Casimir inequalities for a spin-½ Heisenberg strip with four sites, two triangles and three squares per cell

Each cell n ∈ ℤ has spins aₙ, bₙ, cₙ and dₙ of length ½ (ħ = 1), and

H = Σₙ [2 (aₙ·bₙ + cₙ·dₙ + bₙ·cₙ + bₙ·aₙ₊₁ + dₙ·cₙ₊₁ + cₙ·bₙ₊₁) + aₙ·cₙ + bₙ·dₙ].

Bound the ground-state energy per cell, e, in exact rationals by adding angular momenta.

Bounds and percentage ranges are rounded outwards (lower ends down, upper ends up), but a fraction's decimal after ≈ is rounded to the nearest. The gap and percentages come from the printed bounds.

Averaged over n, let x = ⟨aₙ·bₙ + cₙ·dₙ⟩/2, y = ⟨aₙ·cₙ + bₙ·dₙ⟩/2, z = ⟨bₙ·cₙ⟩, u = ⟨bₙ·aₙ₊₁ + dₙ·cₙ₊₁⟩/2 and v = ⟨cₙ·bₙ₊₁⟩, so that e = 4x + 2y + 2z + 4u + 2v. A block here is two groups of spins, with one coupling inside each and one between them. The pairs in a group of total length A add up to [A(A + 1) − Σs(s + 1)]/2, and groups of lengths A ≥ B have a scalar product in [−B(A + 1), AB]. A block's lowest level, averaged over its images under the lattice's symmetries, is a linear inequality on the means, and a linear program combines these.

Single bonds give x ≥ −3/4, y ≥ −3/4, z ≥ −3/4, u ≥ −3/4 and v ≥ −3/4, so e ≥ −3 − 3/2 − 3/2 − 3 − 3/2 = −21/2 = −10.5.

Blocks of three spins:
- (a₁ + b₁ + c₁)² ≥ 3/4 (spin ½ or more) puts its three pairs' sum at or above (3/4 − 3×3/4)/2, so x + y + z ≥ −3/4 (the last optimum had −9/4).
- b₁·(a₁ + a₂) ≥ −½×(1 + 1), so x + u ≥ −1 (was −3/2).
- b₂·(c₁ + a₃) ≥ −½×(1 + 1), so u + v ≥ −1 (was −3/2).
Then e = 2(x + y + z) + 2(x + u) + 2(u + v) ≥ −3/2 − 2 − 2 = −11/2 = −5.5. An optimal point is x = −1/2, y = −1/2, z = 1/4, u = −1/2, v = −1/2. Such blocks of four, five or six gain nothing in x, y, z, u and v alone.

Bring in the uncoupled p = ⟨cₙ·aₙ₊₁ + dₙ·bₙ₊₁⟩/2, which must cancel in the end:
- With b₂ + c₂ of length 0 or 1, (b₂ + c₂)·(d₁ + a₂ + d₂ + a₃) + 3 b₂·c₂ is at least 0 − 9/4 = −9/4 or −3 + 3/4 = −9/4, so 2x + 2y + 3z + 2u + 2p ≥ −9/4.
- b₂·(c₁ + a₂ + a₃) ≥ −½×(3/2 + 1), so x + u + v ≥ −5/4 (was −3/2).
- With b₁ + a₂ of length 0 or 1, −2 c₁·(b₁ + a₂) + b₁·a₂ is at least 0 − 3/4 = −3/4 or −1 + 1/4 = −3/4, so −2z + u − 2p ≥ −3/4.
- c₁·a₂ ≤ ½×½, so p ≤ 1/4.
Then e = (2/5)(x + y + z) + (4/5)(2x + 2y + 3z + 2u + 2p) + 2(x + u + v) + (2/5)(−2z + u − 2p) − (4/5)p ≥ −3/10 − 9/5 − 5/2 − 3/10 − 1/5 = −51/10 = −5.1. An optimal point is x = −7/20, y = −1/4, z = −3/20, u = −11/20, v = −7/20, p = 1/4.

Bring in the uncoupled q = ⟨aₙ·aₙ₊₁ + dₙ·dₙ₊₁⟩/2 and r = ⟨cₙ·aₙ₊₂ + dₙ·bₙ₊₂⟩/2, which must cancel in the end:
- With a₁ + c₁ + a₂ of length ½ or 3/2, 3 b₁·(a₁ + c₁ + a₂) + a₁·c₁ + a₁·a₂ + c₁·a₂ is at least −9/4 − 3/4 = −3 or −15/4 + 3/4 = −3, so 3x + y + 3z + 3u + p + q ≥ −3.
- With c₁ + a₂ + a₃ of length ½ or 3/2, 3 b₂·(c₁ + a₂ + a₃) + c₁·a₂ + c₁·a₃ + a₂·a₃ is at least −9/4 − 3/4 = −3 or −15/4 + 3/4 = −3, so 3x + 3u + 3v + p + q + r ≥ −3.
- (a₁ + b₁ + a₂)² ≥ 3/4 (spin ½ or more) puts its three pairs' sum at or above (3/4 − 3×3/4)/2, so x + u + q ≥ −3/4.
- With a₁ + c₁ of length 0 or 1, −2 a₂·(a₁ + c₁) + a₁·c₁ is at least 0 − 3/4 = −3/4 or −1 + 1/4 = −3/4, so y − 2p − 2q ≥ −3/4.
- With a₂ + a₃ of length 0 or 1, −2 c₁·(a₂ + a₃) + a₂·a₃ is at least 0 − 3/4 = −3/4 or −1 + 1/4 = −3/4, so −2p + q − 2r ≥ −3/4.
- c₁·a₃ ≤ ½×½, so r ≤ 1/4.
Then e = (4/7)(2x + 2y + 3z + 2u + 2p) + (2/21)(3x + y + 3z + 3u + p + q) + (2/3)(3x + 3u + 3v + p + q + r) + (4/7)(x + u + q) + (16/21)(y − 2p − 2q) + (4/21)(−2p + q − 2r) − (2/7)r ≥ −9/7 − 2/7 − 2 − 3/7 − 4/7 − 1/7 − 1/14 = −67/14 ≈ −4.7857. An optimal point is x = −11/28, y = −5/28, z = −5/28, u = −13/28, v = −9/28, p = 5/28, q = 3/28, r = 1/4.

All two-group blocks of up to six among seven consecutive spins (ordered a₁, b₁, c₁, d₁, a₂, …), with 15 unknowns, give e ≥ −19/4 = −4.75 from 8 inequalities, a separate certificate that is not printed. The uncoupled p, q and r were picked with hindsight, by trying subsets of the means in this program's certificate.

From above, take products of blocks in which two groups at full length are coupled to their least total spin. The projection theorem gives the moments, and a bond between blocks has their product. Periods of 1 and 2 cells were searched.
- Single spins, repeated every cell: point a₁, c₁ up and b₁, d₁ down. Then x = −1/4, y = 1/4, z = −1/4, u = −1/4 and v = −1/4, so e ≤ −5/2 = −2.5.
- Pairs, repeated every cell: couple a₁ with b₁ to a singlet, so that ⟨a₁·b₁⟩ = −3/4; likewise c₁ with d₁. Then x = −3/4, y = 0, z = 0, u = 0 and v = 0, so e ≤ −3.
- Up to four spins, repeated every two cells: couple c₁ + a₂ + a₃ (spin 3/2) with b₂ to total spin 1, pointing up, so that, for example, ⟨c₁·b₂⟩ = −5/12, ⟨cᶻ₁⟩ = 5/12 and ⟨bᶻ₂⟩ = −1/4; likewise d₁ + d₂ + b₃ with c₂, pointing down. Then x = (−2×25/144 − 2×5/12)/4 = −85/288, y = (2×25/144 + 2×5/48)/4 = 5/36, z = (−25/144 − 1/16)/2 = −17/144, u = (−2×25/144 − 2×5/12)/4 = −85/288 and v = −5/12, so e ≤ −227/72 ≈ −3.1528.

Numerically, locally translation-invariant density matrices on 11 spins certify e ≥ −4.135 (1 s for the best cluster tried), and a matrix-product state of bond dimension 32 certifies e ≤ −4.070 (2 s). The gap between the rational bounds −19/4 (from all two-group blocks) and −227/72 is 1.60, about 39% of |e| ≈ 4.070. By the numerical bounds, the rational lower bound's own error is 38 to 43% of that gap.

The matrix-product state has x = −0.302, y = 0.036, z = −0.214, u = −0.483, v = −0.287, p = 0.160, q = 0.174 and r = 0.190 (uncertified). Its excess over −67/14 is the sum of each inequality's slack times its multiplier:

inequality | slack | multiplier | product
2x + 2y + 3z + 2u + 2p ≥ −9/4 | 0.430 | 4/7 | 0.246
3x + y + 3z + 3u + p + q ≥ −3 | 0.373 | 2/21 | 0.036
3x + 3u + 3v + p + q + r ≥ −3 | 0.308 | 2/3 | 0.205
x + u + q ≥ −3/4 | 0.139 | 4/7 | 0.079
y − 2p − 2q ≥ −3/4 | 0.118 | 16/21 | 0.090
−2p + q − 2r ≥ −3/4 | 0.224 | 4/21 | 0.043
r ≤ 1/4 | 0.060 | 2/7 | 0.017

These products, from the rounded means, add up to 0.716.

With coupling J on the x, z, u and v bonds, e = 2Jx + 2y + Jz + 2Ju + Jv. Keep to coupled pairs. Other blocks then matter too, and give x + y ≥ −1, y + u ≥ −1, y + v ≥ −1, x + y + u ≥ −5/4, y + u + v ≥ −5/4 and z + u ≥ −1.

J | optimal x, y, z, u, v | e ≥
0 to 2/3 | −1/4, −3/4, 1/4, −1/4, −1/4 | −3/2 − J
2/3 to 4 | −1/4, −1/4, −1/4, −3/4, −1/4 | −1/2 − (5/2)J